Is there a gap in a qutrit chain with the moves 01 ↔ 10, 02 ↔ 20 and 12 ↔ 21?

Each site of an infinite chain has the states |0⟩, |1⟩, |2⟩, and H = Σhᵢ, where hᵢ acts on 2 consecutive sites as P₁ + P₂ + P₃ + P₄, with orthogonal projectors on
P₁: 2|01⟩ − |10⟩
P₂: 2|02⟩ − 3|20⟩
P₃: |12⟩ − 3|21⟩
P₄: |11⟩
Bound Δ, the infimum of the positive spectrum over all finite defects and domain walls between zero-energy states.

All bounds are rounded outwards (lower ones down, upper ones up). The factor after “at least” comes from the printed bounds, and is rounded down.

The moves conserve the counts N(1) and N(2). Up to period 3, the repeating patterns on which no term acts are 0 and 2.

Upper bounds. H maps a finite defect in such patterns only to other shapes and positions of it, and any positive level among these is at least Δ (z is the Bloch phase per step, tried at ±1). A search of hundreds of defects for low levels gave these examples:
- …222 1 222… only hops, in steps of 1. On it 10H = 10 − 3z − 3z⁻¹. At z = 1 this is 2/5.
- …000 1 000… only hops, in steps of 1. On it 5H = 5 − 2z − 2z⁻¹. At z = 1 this is 1/5.
- …000 2 000… only hops, in steps of 1. On it 13H = 13 − 6z − 6z⁻¹. At z = 1 this is 1/13.

On 3 sites, h₁+h₂ splits the strings on which it acts into connected classes:
001 010 100: [[4,−2,0], [−2,5,−2], [0,−2,1]]/5, eigenvalues 0, 3/5, 7/5
002 020 200 (and 1 more with this spectrum): [[4,−6,0], [−6,13,−6], [0,−6,9]]/13, eigenvalues 0, 7/13, 19/13
011 101 110: [[9,−2,0], [−2,5,−2], [0,−2,6]]/5, eigenvalues 3/5, 7/5, 2
012 021 102 120 201 210: [[117,−39,−52,0,0,0], [−39,157,0,0,−60,0], [−52,0,66,−60,0,0], [0,0,−60,103,0,−39], [0,−60,0,0,194,−52], [0,0,0,−39,−52,143]]/130, characteristic polynomial x(x − 2)(325x² − 650x + 289)², eigenvalues 0, (65 − 6√13)/65 (×2), (65 + 6√13)/65 (×2), 2
111: 2
112 121 211: [[11,−3,0], [−3,10,−3], [0,−3,19]]/10, eigenvalues 7/10, 13/10, 2
122 212 221: [[1,−3,0], [−3,10,−3], [0,−3,9]]/10, eigenvalues 0, 7/10, 13/10

Lower bounds. Let εₘ be the least nonzero level of m consecutive terms with open ends. Terms more than 1 apart commute, so their products are ≥ 0, and ‖h‖ ≤ 1. Squaring the block and adding its translates, as Knabe did, then gives Δ ≥ (mεₘ − 1)/(m − 1). A semidefinite program also finds a γ for which H² − γH splits into positive m-term pieces and positive distant products, so Δ ≥ γ.
m | largest matrix | εₘ ≥ | in the class of | Knabe | unknowns in the program | γ | seconds
2 | 6 | 7/13 | 002 | 1/13 | 4 | 1/13 | 0.04
3 | 12 | 0.3472 | 0002 | 0.0208 | – | not run | 0.01
4 | 30 | 0.2532 | 00002 | 0.00426 | – | not run | 0.03
5 | 90 | 0.2005 | 000002 | 0.000625 | – | not run | 0.05
6 | 210 | 0.1683 | 0000002 | 0.00196 | – | not run | 0.2

A short certificate, checked exactly, is M = {h₁,h₂} + ΣᵢΣ_P aᵢ(P) Pᵢ ≥ 0, where h = ΣP:
projector | a₁, a₂ | 1 − Σa
P₁, P₃, P₄ | 1/2, 11/26 | 1/13
P₂ | 6/13, 6/13 | 1/13
The anticommutators have total weight 1 at distance 1, as in H², and farther terms commute and have products ≥ 0. So the translates of M add up to at most H² − (1/13)H, and Δ ≥ 1/13. On each class of connected states on which a term acts, M is
001 010 100: [[220,−318,104], [−318,523,−182], [104,−182,65]]/650, characteristic polynomial x(32500x² − 40400x + 1407), eigenvalues 0, 0.0359, 1.21
002 020 200 (and 1 more with this spectrum): [[24,−60,36], [−60,150,−90], [36,−90,54]]/169, eigenvalues 0 (×2), 228/169
011 101 110: [[1575,−598,104], [−598,493,−422], [104,−422,640]]/650, characteristic polynomial (13x − 38)(32500x² − 40400x + 1407), eigenvalues 0.0359, 1.21, 38/13
012 021 102 120 201 210: eigenvalues 0, 0.0842, 0.0961, 1.06, 1.08, …
111: 38/13
112 121 211: [[965,−594,117], [−594,794,−936], [117,−936,3475]]/1300, characteristic polynomial (13x − 38)(65000x² − 71700x + 7189), eigenvalues 0.112, 0.992, 38/13
122 212 221: [[65,−234,117], [−234,874,−516], [117,−516,495]]/1300, characteristic polynomial x(65000x² − 71700x + 7189), eigenvalues 0, 0.112, 0.992

The certificate meets the last defect's level, so Δ = 1/13 exactly. The level ε₆ exceeds Δ by a factor of at least 2.1.